Is there a gap in a weighted Fredkin chain?

Each site of an infinite chain has the states |u⟩, |d⟩, and H = Σhᵢ, where hᵢ acts on 3 consecutive sites as P₁ + 2P₂ + P₃, with orthogonal projectors on
P₁: |udu⟩ − 3|uud⟩
P₂: 2|dud⟩ − 3|udd⟩
P₃: |uuu⟩
Bound Δ, the infimum of the positive spectrum over all finite defects and domain walls between zero-energy states.

All bounds are rounded outwards (lower ones down, upper ones up). The percentage width comes from the printed bounds, as does the percentage after “at least”, which is rounded down.

The moves conserve the count N(d). Up to period 3, the repeating pattern on which no term acts is d.

Upper bounds. H maps a finite defect in such patterns only to other shapes and positions of it, and any positive level among these is at least Δ (z is the Bloch phase per step, tried at ±1). A search of hundreds of defects for low levels gave this example:
- …ddd u ddd… only hops, in steps of 1. On it 13H = 26 − 12z − 12z⁻¹. At z = 1 this is 2/13.

On 4 sites, h₁+h₂ splits the strings on which it acts into connected classes:
uuuu: 2
uuud uudu uduu: [[19,−3,0], [−3,10,−3], [0,−3,1]]/10, characteristic polynomial (x − 1)(100x² − 200x + 1), eigenvalues (10 − 3√11)/10, 1, (10 + 3√11)/10
uudd udud: [[297,−159], [−159,93]]/130, characteristic polynomial 65x² − 195x + 9, eigenvalues 0.0469, 2.95
uddu duud dudu: [[180,0,−120], [0,117,−39], [−120,−39,93]]/130, characteristic polynomial x(65x² − 195x + 126), eigenvalues 0, 0.942, 2.06
uddd dudd ddud: [[18,−12,0], [−12,26,−12], [0,−12,8]]/13, eigenvalues 0, 14/13, 38/13
duuu: 1

On 5 sites, h₁+h₂+h₃ has these lowest classes:
uuuud uuudu uuduu uduuu: [[29,−3,0,0], [−3,20,−3,0], [0,−3,10,−3], [0,0,−3,11]]/10, characteristic polynomial (x − 2)(50x³ − 250x² + 346x − 137), eigenvalues 0.702, 1.30, 2, 2.99
uuudd uudud uuddu uduud ududu: [[427,−159,0,0,0], [−159,210,0,−39,0], [0,0,297,0,−159], [0,−39,0,130,−39], [0,0,−159,−39,106]]/130, eigenvalues 0.0446, 0.758, 1.27, 2.99, …
uuddd ududd uddud duudd dudud: [[297,−159,0,0,0], [−159,273,−120,0,0], [0,−120,260,0,−120], [0,0,0,297,−159], [0,0,−120,−159,173]]/130, eigenvalues 0.0363, 0.803, 2.15, 3.22, …
udduu duuud duudu duduu: [[180,0,0,−120], [0,247,−39,0], [0,−39,130,−39], [−120,0,−39,93]]/130, characteristic polynomial 1300x⁴ − 6500x³ + 10333x² − 5079x + 18, eigenvalues 0.00357, 0.947, 1.97, 2.08
udddd duddd ddudd dddud: [[18,−12,0,0], [−12,26,−12,0], [0,−12,26,−12], [0,0,−12,8]]/13, characteristic polynomial x(x − 2)(169x² − 676x + 388), eigenvalues 0, (26 − 12√2)/13, 2, (26 + 12√2)/13

Lower bounds. Let εₘ be the least nonzero level of m consecutive terms with open ends. Terms more than 2 apart commute, so their products are ≥ 0, and ‖h‖ ≤ 2. Squaring the block and adding its translates, as Knabe did, then gives Δ ≥ (mεₘ − 2² × 2)/(m − 2), which no length below makes positive. More flexibly, a semidefinite program makes Σᵢⱼhᵢhⱼ/(m − |i − j|) − γΣhᵢ/m + Y⊗1 − 1⊗Y ≥ 0 on the block, where Y acts on the excited states of m − 1 terms, within each class of strings that they connect. Over all translates Y cancels and only distant products are missing, so H² ≥ γH and Δ ≥ γ.
m | largest matrix | εₘ ≥ | in the class of | unknowns in Y | γ | seconds
3 | 5 | 0.00356 | udduu | 17 | fails (≈ −0.43) | 0.02
4 | 9 | 0.00316 | uddduu | 65 | 0.00511 | 0.06
5 | 14 | 0.00301 | udddduu | 219 | 0.153846 | 0.1
6 | 28 | 0.00294 | uddddduu | – | not run | 0.02
7 | 48 | 0.00291 | udddddduu | – | not run | 0.03
8 | 90 | 0.00290 | uddddddduu | – | not run | 0.07
9 | 165 | 0.00290 | udddddddduu | – | not run | 0.1

What mattered at m = 5. Each version of that inequality is limited by a worst block state (uncertified), whose products at distance 0, 1, … add up to about the best γ, in units of its energy. With Y = 0 it has 3, 12, 25, 32, 28% of its energy on successive terms, whereas Y forces equal shares.
version | % of its energy in the leading parts of h | products by distance | γ
Y = 0 | P₂: 59, P₁: 41 | 1.594, −1.244, −0.778, 0.001, 0.0001 | none
no products beyond distance 2 | P₂: 68, P₁: 31, P₃: 1 | 1.675, −0.314, −1.571 | none
full | P₂: 100 | 2.000, −1.846, ≈0, ≈0, ≈0 | 0.153846

So 0.153846 ≤ Δ ≤ 2/13, a width of under 0.001% of the upper bound. The level ε₉ ≤ 0.00291, with ≈0, ≈0, ≈0, ≈0, ≈0, <1, <1, 50, 50% of its energy on successive terms, lies at least 98% below Δ: the ends put it inside the bulk gap.